Ising model on the half-garnet lattice: how to share the energy among clusters

The infinite half-garnet lattice has sites (3,0,−2), (2,1,0), (−2,3,0), (0,2,1), (1,0,2), (0,−2,3), repeated with periods (4,4,4), (4,−4,4) and (−4,4,4), with metric R² = x² + y² + z². Each site has a spin σ = ±1, and H = Σ J σᵢσⱼ, counting each pair once, with couplings labelled by symmetry class.

class | R² | example | pairs per site
1 | 6 | (2,1,0) to (0,2,1) | 2
2 | 20 | (2,1,0) to (−2,3,0) | 2
3 | 22 | (−2,3,0) to (1,0,2) | 2

Bound the ground-state energy per site, E₀, for (J₁, J₂, J₃) = (−12, 5, 2), (3, 2, 2) and (12, 4, 3).

With spatial averages C = ⟨σᵢσⱼ⟩, the energy per site is E = 2J₁C₁ + 2J₂C₂ + 2J₃C₃. If a cluster's energy ε averages to E over its symmetry images, then E₀ ≥ min ε. Equal shares divide each coefficient by the number of such terms in the cluster. Optimized shares, from a linear program, move weight between terms that are congruent under the lattice's symmetries. Consistent marginals also allow differences of congruent products that are not in H, which average to zero too. Every bound is checked exactly on all states. The clusters need not be nested, and a site's letter also stands for its value.

sites | cluster | terms in C₁, C₂, C₃ | states up to symmetry
5 | a (3,0,−2), b (4,2,−1), c (2,1,0), d (0,2,1), e (1,0,2) | 6, 2, 2 | 14
6 | a (3,0,−2), b (2,1,0), c (−2,3,0), d (0,2,1), e (1,0,2), f (0,−2,3) | 6, 3, 3 | 24
7 | a (3,0,−2), b (4,2,−1), c (2,1,0), d (−2,3,0), e (0,2,1), f (1,0,2), g (−1,4,2) | 9, 4, 4 | 72
9 | a (3,0,−2), b (4,2,−1), c (2,1,0), d (−2,3,0), e (0,2,1), f (1,0,2), g (−1,4,2), k (0,−2,3), l (2,−1,4) | 12, 6, 6 | 104
11 | a (3,0,−2), b (−4,2,−1), c (4,2,−1), d (2,1,0), e (−2,3,0), f (6,3,0), g (0,2,1), k (1,0,2), l (−1,4,2), m (0,−2,3), o (2,−1,4) | 14, 8, 8 | 1056

The 5-site cluster can be checked by hand. The table below lists its states up to symmetry and a flip of all spins, with their sums of the terms in C₁, C₂, C₃, and their energies.
For (−12, 5, 2), equal shares for (C₁, C₂, C₃) are (−4, 5, 2), which gives ε₁ ≥ −22. Adding (14/3)(ab + de) − (7/3)(ac + bc + cd + ce), which averages to 0, gives ε₁′ ≥ −38/3.
For (3, 2, 2), equal shares are (1, 2, 2), which gives ε₂ ≥ −6. Adding (ab + de) − (1/2)(ac + bc + cd + ce), which averages to 0, gives ε₂′ ≥ −4.
For (12, 4, 3), equal shares are (4, 4, 3), which gives ε₃ ≥ −10. Adding −(2/3)(ab + de) + (1/3)(ac + bc + cd + ce), which averages to 0, gives ε₃′ ≥ −26/3.

abcde | sums of its terms | ε₁ | 3ε₁′ | ε₂ | ε₂′ | ε₃ | 3ε₃′
+++++ | 6, 2, 2 | −10 | −30 | 14 | 14 | 38 | 114
++++− | 2, 0, 0 | −8 | −38 | 2 | 1 | 8 | 26
+++−− | 2, −2, −2 | −22 | −38 | −6 | −4 | −6 | −22
++−++ | −2, 2, 2 | 22 | 122 | 6 | 10 | 6 | 10
++−+− | −2, 0, 0 | 8 | 38 | −2 | −1 | −8 | −26
+−++− | −2, −2, 2 | 2 | −22 | −2 | −4 | −10 | −26
+−+−+ | −2, 2, −2 | 14 | 14 | −2 | −4 | −6 | −14

For (−12, 5, 2), take σ = −1 only where x + 2y + 2z ≡ 0, 2, 3, 7 mod 8 (12-site cell). Its moments (C₁, C₂, C₃) are (1/3, −1/3, −1/3), so E₀ ≤ −38/3. The table gives a lowest state of each cluster under equal shares, and its lower bounds. Gaps, in brackets, are relative to the ordering energy (a uniformly random configuration’s energy minus this one’s), 38/3. Consistent marginals gain nothing over optimized shares on these clusters.

sites | lowest state | equal | optimized
5 | +++−− | −22 (74%) | −38/3
6 | +−+−−+ | −14 (11%) | −66/5 (4.2%)
7 | +++−−+− | −61/3 (61%) | −38/3
9 | +++++−+−− | −62/3 (63%) | −38/3
11 | ++++−−−+−++ | −121/7 (36%) | −38/3

So E₀ = −38/3. On 5 sites equal shares pick +++−−, which, averaged over the cluster's symmetries, gives ⟨ac⟩ = 0 but ⟨ab⟩ = 1, although these are congruent.

For (3, 2, 2), take σ = −1 only where x − y + z ≡ 3 mod 4 (6-site cell). Its moments are (0, −1, 0), so E₀ ≤ −4. Gaps, in brackets, are relative to the ordering energy, 4. Consistent marginals gain nothing over optimized shares on these clusters.

sites | lowest state | equal | optimized
5 | +++−− | −6 (50%) | −4
6 | +−+−−+ | −8 (100%) | −14/3 (17%)
7 | ++−+−−+ | −22/3 (83%) | −4
9 | ++−+−−+++ | −8 (100%) | −4
11 | +−+−+−−−+++ | −48/7 (71%) | −4

So E₀ = −4.

For (12, 4, 3), take σ = −1 only where 2x + 2y + z ≡ 0, 3, 6, 7 mod 8 (12-site cell). Its moments are (−1/3, −1/3, 1/3), so E₀ ≤ −26/3. Gaps, in brackets, are relative to the ordering energy, 26/3. Consistent marginals gain nothing over optimized shares on these clusters.

sites | lowest state | equal | optimized
5 | +−++− | −10 (15%) | −26/3
6 | +−+−−+ | −14 (62%) | −38/3 (46%)
7 | ++−+−−+ | −34/3 (31%) | −26/3
9 | ++−+−−+++ | −14 (62%) | −26/3
11 | +−+−+−−−+++ | −94/7 (55%) | −26/3

So E₀ = −26/3.

The linear programs for the two largest clusters took 0.06 s on 9 sites and 0.7 s on 11 sites.